Making a bootstrap see the offset charge of two capacitively coupled Josephson junctions

Superconducting islands 1 and 2 and the ground, 0, are joined by the junctions 1–0 and 2–0 (area 0.5). A junction of the default area, 1, has capacitance C and Josephson energy 0.5, in units of e²/2C. A further capacitance 2C joins 1–2. H = 4(n − g)ᵀc⁻¹(n − g) + V, where c is the capacitance matrix in units of C, nⱼ = −i ∂/∂φⱼ counts Cooper pairs, with no cut-off, the offset charges are g = (0.1, 0), and
  V = −0.5 cos φ₁ − 0.25 cos φ₂.
Bound the ground energy E₀.

Bounds, including those on the charging energy, ε and the shift, are rounded outwards (lower ones down, upper ones up). Gaps and percentages come from the printed numbers.

Here c = [3, −2; −2, 2.5], so the charging energy at g = 0 is (20n₁² + 32n₁n₂ + 24n₂²)/7. With the offsets it is (100n₁² + 160n₁n₂ + 120n₂² − 20n₁ − 16n₂ + 1)/35. With uⱼ = exp(iφⱼ), n − g has the same commutators as n, so squares alone can't prove more than the ground energy at g = 0. But charges are integers, which makes each of these products P nonnegative:
  n₁(n₁ − 1), n₂(n₂ − 1), (n₁ + n₂)(n₁ + n₂ − 1), (n₁ − n₂)(n₁ − n₂ − 1)

Subtracting
  0.3(n₁ + n₂)(n₁ + n₂ − 1)
leaves the charging energy (179n₁² + 278n₁n₂ + 219n₂² − 19n₁ − 11n₂ + 2)/70, which is at least 0.0209 for all real n. Its offset can only raise the energy, so E₀ ≥ 0.0209 + min ε, where ε is the local energy of any exp F under (179n₁² + 278n₁n₂ + 219n₂²)/70 + V. Take
  F = 0.17 cos φ₁ + 0.07 cos φ₂
  ∂₁F = −0.17 sin φ₁
  ∂₂F = −0.07 sin φ₂
  ε = (−62462 − 91400 cos φ₁ − 43400 cos φ₂ + 51731 cos 2φ₁ + 33082 cos(φ₁ + φ₂) − 33082 cos(φ₁ − φ₂) + 10731 cos 2φ₂)/1400000
A sum of squares proves ε ≥ −0.16, so E₀ ≥ −0.1391. On the charge states (−1, 0), (0, −1), (0, 0), (0, 1), (1, 0),
  H = [121/35, 0, −0.25, 0, 0; 0, 137/35, −0.125, 0, 0; −0.25, −0.125, 1/35, −0.125, −0.25; 0, 0, −0.125, 3, 0; 0, 0, −0.25, 0, 81/35],
and the vector (0.07, 0.03, 1, 0.04, 0.11) gives E₀ ≤ −0.02517.

Level L imposes ⟨O†O⟩ ≥ 0 on products of up to L of V's exponentials, or up to L − 1 and one charge, and ⟨O†PO⟩ ≥ 0 on products of up to L − 1. The duals are checked exactly. The gap is the distance to the best upper bound, relative to the shift E₀(g) − E₀(0) ≈ 0.0267.

L | free moments | lower bound without P | with P | gap | seconds
1 | 15 | −0.109 | −0.096 | 2.6 | 0.02
2 | 67 | −0.05289 | −0.02639 | 0.019 | 0.1
3 | 167 | −0.0525467 | −0.0258779 | 1.2×10⁻⁴ | 2
4 | 315 | −0.052544901 | −0.025874825 | 6.0×10⁻⁷ | 23

A trial state with all |nⱼ| ≤ 15 gives E₀ ≤ −0.025874809. At g = 0, the last bound without P and a similar trial state put E₀(0) in [−0.052544901, −0.052544892], so the shift lies in [0.026670067, 0.026670092]. At level 2 the heaviest term with P is about 0.37 O†PO, with P = n₁(n₁ − 1) and O ≈ 1 − 0.1u₂ − 0.1u₁⁻¹, rounded to tenths and without any smaller terms.

kept at level 2 (selected cases) | lower bound | part of the full gain
no P | −0.05289 | 0%
only ⟨P⟩ ≥ 0 | −0.03498 | 67.6%
only single islands' P | −0.02641 | 99.92%
only P = n₁(n₁ − 1) | −0.04002 | 48.6%
only P = n₂(n₂ − 1) | −0.05289 | 0%
only P = (n₁ + n₂)(n₁ + n₂ − 1) | −0.02813 | 93.4%
everything | −0.02639 | 100%

The last optimum without P has ⟨n⟩ = g, and its least ⟨P⟩ is ⟨n₁(n₁ − 1)⟩ = −0.075, which no integer charge allows.

As the first offset varies:

g₁ | E₀, from level 2 and a trial state
0 | [−0.05289, −0.05254]
0.2 | [0.05240, 0.05320]
0.3 | [0.1791, 0.1804]
0.4 | [0.3373, 0.3386]